The transverse-field Ising model on a square bipyramid, at Γ = 1.5

With Pauli matrices on 6 sites, H = C − Γ Σ Xᵢ and C = Σ J ZᵢZⱼ over 12 bonds:
J = 2 on 1–2, 1–4, 2–3, 3–4
J = −1 on 1–5, 1–6, 2–5, 2–6, 3–5, 3–6, 4–5, 4–6
Bound the lowest energy E₀.

Bounds are rounded outwards (lower ones down, upper ones up), and the values g(b) are rounded down before they are summed. Errors come from the printed bounds.

C is least, −8, in 8 configurations, such as {1,3} down, which frustrates 1–5, 1–6, 3–5, 3–6. So −8 − 6×1.5 = −17 ≤ E₀ ≤ −9, the energy with every X = 1. Give each site half of its bonds' energy, of size at most ½Σ|J|. Xᵢ anticommutes with that, so E₀ ≥ −2×√(1.5² + 2²) − 4×√(1.5² + 3²) ≥ −18.417. That ignores frustration. Sharing out only 0.3C, and bounding the rest by C's minimum, E₀ ≥ −0.7×8 − 2×√(1.5² + 0.6²) − 4×√(1.5² + 0.9²) ≥ −15.829.

No off-diagonal element is positive, so E₀ ≥ min Hψ/ψ over configurations, for any ψ > 0 (Barta). Take ψ = r^(C/2) with r = 0.803. If flipping site i raises C by 2bᵢ, then Hψ/ψ = Σ g(bᵢ) with g(b) = −b/2 − 1.5×0.803ᵇ, which is at least −3.403 at b = 6, −2.624 at 4, −1.968 at 2, −1.5 at 0, −1.327 at −2, −1.608 at −4, −2.595 at −6. The worst configuration at each value of C:
C | configurations | down spins of the worst | Hψ/ψ
−8 | 8 | {1,3} | 2g(6) + 2g(2) + 2g(0) ≥ −13.742
−4 | 8 | {1} | 5g(2) + g(−2) ≥ −11.167
0 | 34 | {} | 2g(4) + 4g(−2) ≥ −10.556
4 | 8 | {1,2,3} | g(6) + 4g(−2) + g(−6) ≥ −11.306
8 | 4 | {5} | g(4) + 5g(−4) ≥ −10.664
16 | 2 | {1,2,3,4} | 2g(−4) + 4g(−6) ≥ −13.596
So Barta's bound is E₀ ≥ −13.742.

The eigenvector certifies −12.45661 ≤ E₀ ≤ −12.45660. It has mean X ≈ 0.68, and weight ≈ 0.76 on the 8 minima of C. Optimized Barta and Rayleigh bounds, with sizes counted after symmetry, and errors from that upper end relative to the 3.4566 that it gains below −9:
  log ψ ∝ C (1 parameter): −13.732 (37%) and −12.270 (5.4%)
  a weight per bond (2 parameters): −13.299 (24%) and −12.355 (2.9%)
  + ZᵢZⱼ at distance 2 (4 parameters): −12.587 (3.8%) and −12.4481 (0.25%)
  + any function of each bᵢ (8 parameters): −12.4578 (0.035%) and −12.4565 (<0.01%)
Minimizing ⟨H⟩ subject only to ⟨O†O⟩ ≥ 0 needs no enumeration. It gives −12.790 (9.6%; 14 moments) with O spanned by 1 and single Paulis, −12.790 (9.6%; 23 moments) with bond ZZ too and −12.4567 (<0.01%; 82 moments, 0.1 s) with all bond strings.

The two simple lower bounds at other fields, each retuned, with wC shared out among the sites and the rest bounded by C's minimum:
Γ | w | anticommutation ≥ | r | Barta ≥ | E₀ ≤
0.25 | 0.05 | −9.31 | 0.61 | −8.72 | −8.53
1 | 0.2 | −13.22 | 0.757 | −11.53 | −10.61
3 | 0.65 | −23.66 | 0.874 | −21.26 | −19.77
10 | 1 | −62.16 | 0.9539 | −61.27 | −60.55